Bose–Hubbard model on the face-centred cubic lattice at fixed chemical potential: moment bootstrap

Each site of the infinite face-centred cubic lattice holds any number of bosons, n = b†b. A site has 12 neighbours.
H = −Σ_⟨ij⟩ (b_i†b_j + h.c.) + 30 Σ n_i(n_i − 1) − 59 Σ n_i.
Bound e, the lowest energy per site over all particle numbers.

Bounds and proved ranges are rounded outwards (lower ends down, upper ends up). Gaps come from the rounded bounds.

For a first lower bound, dropping (b_i − b_j)†(b_i − b_j) ≥ 0 from every bond leaves 30n(n − 1) − 71n on each site. For n = 0, 1, 2, … this convex function starts 0, −71, −82, −33, 76, so e ≥ −82.

Trial states give the upper bounds −67.16 from a mean-field product with ⟨n⟩ = 1.57 and |⟨b⟩| = 0.98; −67.20 from a product of clusters of 4 sites.

The bootstrap works with the moments of a large periodic lattice's ground state, which stays a ground state when averaged over the space group, complex conjugation and the global phase. Let 1 be a neighbour of site 0, and average over the choices. Then
e = −59⟨n⟩ + 30⟨b†²b²⟩ − 12⟨b₀†b₁⟩.
Minimizing this under constraints that the ground state obeys gives a lower bound. For any operators O, the matrix ⟨O†O′⟩ is positive (positivity), and ⟨[H, O]⟩ = 0 (stationarity). As no O can lower the energy, the matrix G(O, O′) = ½⟨O†[H, O′] + O′†[H, O]⟩ is positive too (stability). For example,
G(b, b) = 59⟨n⟩ − 60⟨b†²b²⟩ + 12⟨b₀†b₁⟩
G(b†, b†) = −59 + 61⟨n⟩ + 60⟨b†²b²⟩ − 12⟨b₀†b₁⟩
G(n, n) = 12⟨b₀†b₁⟩
G(b², b²) = 58⟨b†²b²⟩ − 120⟨b†³b³⟩ + 24⟨b₀†²b₀b₁⟩
G(b†b², b†b²) = −⟨b†²b²⟩ − 121⟨b†³b³⟩ − 60⟨b†⁴b⁴⟩ + 24⟨b₀†²b₀b₁⟩ + 12⟨b₀†³b₀²b₁⟩
G(b†², b†²) = −116 + 488⟨n⟩ + 662⟨b†²b²⟩ + 120⟨b†³b³⟩ − 48⟨b₀†b₁⟩ − 24⟨b₀†²b₀b₁⟩
G(b, b†b²) = −⟨b†²b²⟩ − 60⟨b†³b³⟩ + 12⟨b₀†²b₀b₁⟩

The first rung is positivity for the operators 1, b₀², b₀³, and b, b† and n on site 0 and its 12 neighbours. Later rungs add stationarity and stability, which grow with the moments in use, and these groups of operators with their adjoints (not counting any that the first rung has):
hops (24 operators): b_i†b_j, n_j on bonds at site 0
cubics (122 operators): b_i, n_i b_i, n_i b_j, b_i†b_j² on the hops' bonds
pairs (49 operators): b_i², b_i b_j there
quartics (73 operators): b_i†²b_i², b_i†²b_i b_j, n_i n_j there
integers: ⟨O†(n₀ − m)(n₀ − m − 1)O′⟩ is positive, for m = 0…3 and O of degree 2 or less
Each dual certificate is checked in interval arithmetic. Its residual is controlled by a priori bounds ⟨b†ᵏbᵏ⟩ ≤ 2.2, 2.6, 2.0, 0.75, … for k = 1, 2, …, which follow from G(bᵏ, bᵏ) ≥ 0.

Each row keeps the earlier constraints. Where there was a choice, the first column shows the gap that each candidate would leave, and the best was taken. Gaps to −67.20 are relative to the size of the best trial state's hopping energy, which is 11.5.
gap if added | added | moments | largest matrix | e ≥ | gap | seconds (other candidates excluded)
– | first rung | 11 | 14 | −85.01 | 155% | 0.03
– | stationarity and stability | 19 | 14 | −85.01 | 155% | 0.04
hops 32%, cubics 53%, pairs 155%, quartics 58%, integers 155%* | hops | 117 | 38 | −70.85 | 32% | 0.2
cubics 28%, pairs 30%, quartics 13%, integers 32%* | quartics | 320 | 111 | −68.70 | 13% | 2
cubics 12%, pairs 13%, integers 11% | integers | 320 | 111 | −68.43 | 11% | 2
cubics 9.8%, pairs 11% | cubics | 913 | 111 | −68.33 | 9.8% | 13
– | pairs | 913 | 111 | −68.31 | 9.7% | 19
The last rung has 40 stationarity equations. Its gap is 31% without stability, 28%* without quartics, 14% without hops, 12% without integers, 11% without cubics, 9.9% without stationarity and 9.8% without pairs. An asterisk means that the solver stalled short of the optimum, and the entry is the best that was certified with those constraints or some of them.

Some optimal moments of the first and last rungs follow. They are uncertified, and quantities at an optimum use their unrounded values. Extremizing a moment on the last rung, with the energy held below the best trial state's, proves a range for it. A dash marks a first-rung moment that isn't in e, or a range that wasn't calculated.
moment | first rung | last rung | proved range
⟨n⟩ | 1.68 | 1.60 | 1.42 to 1.75
⟨b†²b²⟩ | 1.15 | 1.28 | 0.89 to 1.59
⟨b₀†b₁⟩ | 1.68 | 1.02 | 0.83 to 1.11
⟨n₀n₁⟩ | – | 2.530 | –
⟨b†³b³⟩ | – | 0.203 | –
At the last optimum, G(b, b†b²)² ≤ G(b, b) G(b†b², b†b²) reads 1.08² ≤ 29.8 × 4.36. The density is strictly between 1 and 2, which excludes a Mott insulator of integer filling. In all, −68.31 ≤ e ≤ −67.20. Fitted to the last rung's moments, the operator A ≈ b₀ + 2.56n₀b₀ − 0.49 Σ_j b_j + 0.18n₀ Σ_j b_j − 0.099 Σ_j n_j b_j has ⟨A†A⟩ = 0.020 before rounding, against 1.6 for its first term alone, so its square is a nearly tight constraint.

With stationarity, stability, hops, quartics and integers added, at other chemical potentials:
coefficient of Σ n | e ≥ | trial state's e | ⟨n⟩
−29 | −30.20 | −29.39 | 0.93 to 1.16
−44 | −46.94 | −46.10 | 1.06 to 1.45
−74 | −94.77 | −93.05 | 1.65 to 2.04
−89 | −124.41 | −122.60 | 1.86 to 2.27